Local energies for the five-state quantum Potts model on a triangle with a tail

The bonds ⟨ij⟩ are 1–2, 1–3, 2–3, 3–4. Each site has one of five colours. A bond with equal colours has energy J, and each change of one site's colour has amplitude −h. Enclose the lowest eigenvalue E₀ for
  (a) J = 4; h = 1
  (b) J = −1; h = 1

Bounds are rounded outwards (lower ones down, upper ones up). Percentages come from the rounded numbers as printed.

(a) No off-diagonal element is positive, so by Perron–Frobenius some ground state is nonnegative and has every symmetry. Up to the site permutation (1 2), and renaming the colours, the amplitudes (with their weights) are ψ₁ on AAAA (5), ψ₂ on AAAB (20), ψ₃ on AABA (20), ψ₄ on AABB (20), ψ₅ on AABC (60), ψ₆ on ABAA (40), ψ₇ on ABAB (40), ψ₈ on ABAC (120), ψ₉ on ABCA (120), ψ₁₀ on ABCC (60), ψ₁₁ on ABCD (120). The weight w counts the configurations that share an amplitude. H is symmetric for the squared norm Σ wψ², and ⟨H⟩ = Σ wψ(Hψ)/Σ wψ². On the amplitudes, H acts as
  (Hψ)₁ = 16ψ₁ − 4ψ₂ − 4ψ₃ − 8ψ₆
  (Hψ)₂ = −ψ₁ + 9ψ₂ − ψ₄ − 3ψ₅ − 2ψ₇ − 6ψ₈
  (Hψ)₃ = −ψ₁ + ψ₃ − ψ₄ − 3ψ₅ − 2ψ₇ − 6ψ₉
  (Hψ)₄ = −ψ₂ − ψ₃ + 8ψ₄ − 6ψ₅ − 2ψ₆ − 6ψ₁₀
  (Hψ)₅ = −ψ₂ − ψ₃ − 2ψ₄ − 2ψ₈ − 2ψ₉ − 4ψ₁₁
  (Hψ)₆ = −ψ₁ − ψ₄ + 5ψ₆ − 2ψ₇ − 3ψ₈ − 3ψ₉ − 3ψ₁₀
  (Hψ)₇ = −ψ₂ − ψ₃ − 2ψ₆ + 4ψ₇ − 6ψ₈ − 6ψ₉
  (Hψ)₈ = −ψ₂ − ψ₅ − ψ₆ − 2ψ₇ − ψ₈ − ψ₉ − ψ₁₀ − 4ψ₁₁
  (Hψ)₉ = −ψ₃ − ψ₅ − ψ₆ − 2ψ₇ − ψ₈ − 5ψ₉ − ψ₁₀ − 4ψ₁₁
  (Hψ)₁₀ = −2ψ₄ − 2ψ₆ − 2ψ₈ − 2ψ₉ − 4ψ₁₁
  (Hψ)₁₁ = −2ψ₅ − 4ψ₈ − 4ψ₉ − 2ψ₁₀ − 4ψ₁₁
The row sums are 0, −4, −12, −8, −12, −8, −12, −12, −16, −12, −16, so E₀ ≥ −16 (Gershgorin).

For any positive ψ, the lowest level is a weighted average of the entry-by-entry ratios Hψ/ψ, as the overlap of ψ with that nonnegative ground state shows. So the least ratio is a lower bound (Barta), while ⟨H⟩ is an upper bound. ψ = (2, 2, 3, 3, 3, 3, 3, 3, 4, 3, 4) gives Hψ = (−12, −20, −41, −23, −41, −26, −41, −40, −57, −42, −56), with ratios of about −6, −10, −13.67, −7.67, −13.67, −8.67, −13.67, −13.33, −14.25, −14, −14. The least gives E₀ ≥ −57/4 = −14.25, and ⟨H⟩ = (−120 − 800 − 2460 − 1380 − 7380 − 3120 − 4920 − 14400 − 27360 − 7560 − 26880)/(20 + 80 + 180 + 180 + 540 + 360 + 360 + 1080 + 1920 + 540 + 1920) = −4819/359 ≤ −13.4233.

ψ = (6, 8, 14, 10, 14, 11, 14, 14, 20, 14, 20) gives Hψ = (−80, −98, −192, −132, −190, −133, −192, −189, −275, −190, −272), with ratios of about −13.33, −12.25, −13.71, −13.2, −13.57, −12.09, −13.71, −13.5, −13.75, −13.57, −13.6. The least gives E₀ ≥ −55/4 = −13.75, and ⟨H⟩ = (−2400 − 15680 − 53760 − 26400 − 159600 − 58520 − 107520 − 317520 − 660000 − 159600 − 652800)/(180 + 1280 + 3920 + 2000 + 11760 + 4840 + 7840 + 23520 + 48000 + 11760 + 48000) ≤ −13.5732.

Hence −13.75 ≤ E₀ ≤ −13.5732, a gap of 1.3% of the trial energy's depth below the best unsymmetrized configuration (at 0). Numerically (uncertified) E₀ ≈ −13.5788, so the lower bound has 97% of the slack.

(b) Now
  (Hψ)₁ = −4ψ₁ − 4ψ₂ − 4ψ₃ − 8ψ₆
  (Hψ)₂ = −ψ₁ − 6ψ₂ − ψ₄ − 3ψ₅ − 2ψ₇ − 6ψ₈
  (Hψ)₃ = −ψ₁ − 4ψ₃ − ψ₄ − 3ψ₅ − 2ψ₇ − 6ψ₉
  (Hψ)₄ = −ψ₂ − ψ₃ − 2ψ₄ − 6ψ₅ − 2ψ₆ − 6ψ₁₀
  (Hψ)₅ = −ψ₂ − ψ₃ − 2ψ₄ − 5ψ₅ − 2ψ₈ − 2ψ₉ − 4ψ₁₁
  (Hψ)₆ = −ψ₁ − ψ₄ − 5ψ₆ − 2ψ₇ − 3ψ₈ − 3ψ₉ − 3ψ₁₀
  (Hψ)₇ = −ψ₂ − ψ₃ − 2ψ₆ − ψ₇ − 6ψ₈ − 6ψ₉
  (Hψ)₈ = −ψ₂ − ψ₅ − ψ₆ − 2ψ₇ − 6ψ₈ − ψ₉ − ψ₁₀ − 4ψ₁₁
  (Hψ)₉ = −ψ₃ − ψ₅ − ψ₆ − 2ψ₇ − ψ₈ − 5ψ₉ − ψ₁₀ − 4ψ₁₁
  (Hψ)₁₀ = −2ψ₄ − 2ψ₆ − 2ψ₈ − 2ψ₉ − 5ψ₁₀ − 4ψ₁₁
  (Hψ)₁₁ = −2ψ₅ − 4ψ₈ − 4ψ₉ − 2ψ₁₀ − 4ψ₁₁
The row sums are −20, −19, −17, −18, −17, −18, −17, −17, −16, −17, −16, so E₀ ≥ −20.

ψ = (6, 5, 4, 5, 4, 5, 4, 4, 4, 5, 4) gives Hψ = (−100, −85, −71, −83, −71, −83, −71, −71, −66, −77, −66), with ratios of about −16.67, −17, −17.75, −16.6, −17.75, −16.6, −17.75, −17.75, −16.5, −15.4, −16.5. The least gives E₀ ≥ −71/4 = −17.75, and ⟨H⟩ = (−3000 − 8500 − 5680 − 8300 − 17040 − 16600 − 11360 − 34080 − 31680 − 23100 − 31680)/(180 + 500 + 320 + 500 + 960 + 1000 + 640 + 1920 + 1920 + 1500 + 1920) = −9551/568 ≤ −16.8151.

ψ = (13, 12, 9, 10, 9, 10, 9, 9, 8, 9, 8) gives Hψ = (−216, −194, −152, −169, −152, −169, −152, −152, −136, −151, −136), with ratios of about −16.62, −16.17, −16.89, −16.9, −16.89, −16.9, −16.89, −16.89, −17, −16.78, −17. The least gives E₀ ≥ −17, and ⟨H⟩ = (−14040 − 46560 − 27360 − 33800 − 82080 − 67600 − 54720 − 164160 − 130560 − 81540 − 130560)/(845 + 2880 + 1620 + 2000 + 4860 + 4000 + 3240 + 9720 + 7680 + 4860 + 7680) ≤ −16.8670.

Hence −17 ≤ E₀ ≤ −16.8670, a gap of 1.0% of the trial energy's depth below the best unsymmetrized configuration (at −4). Numerically E₀ ≈ −16.8707, so the lower bound has 97% of the slack.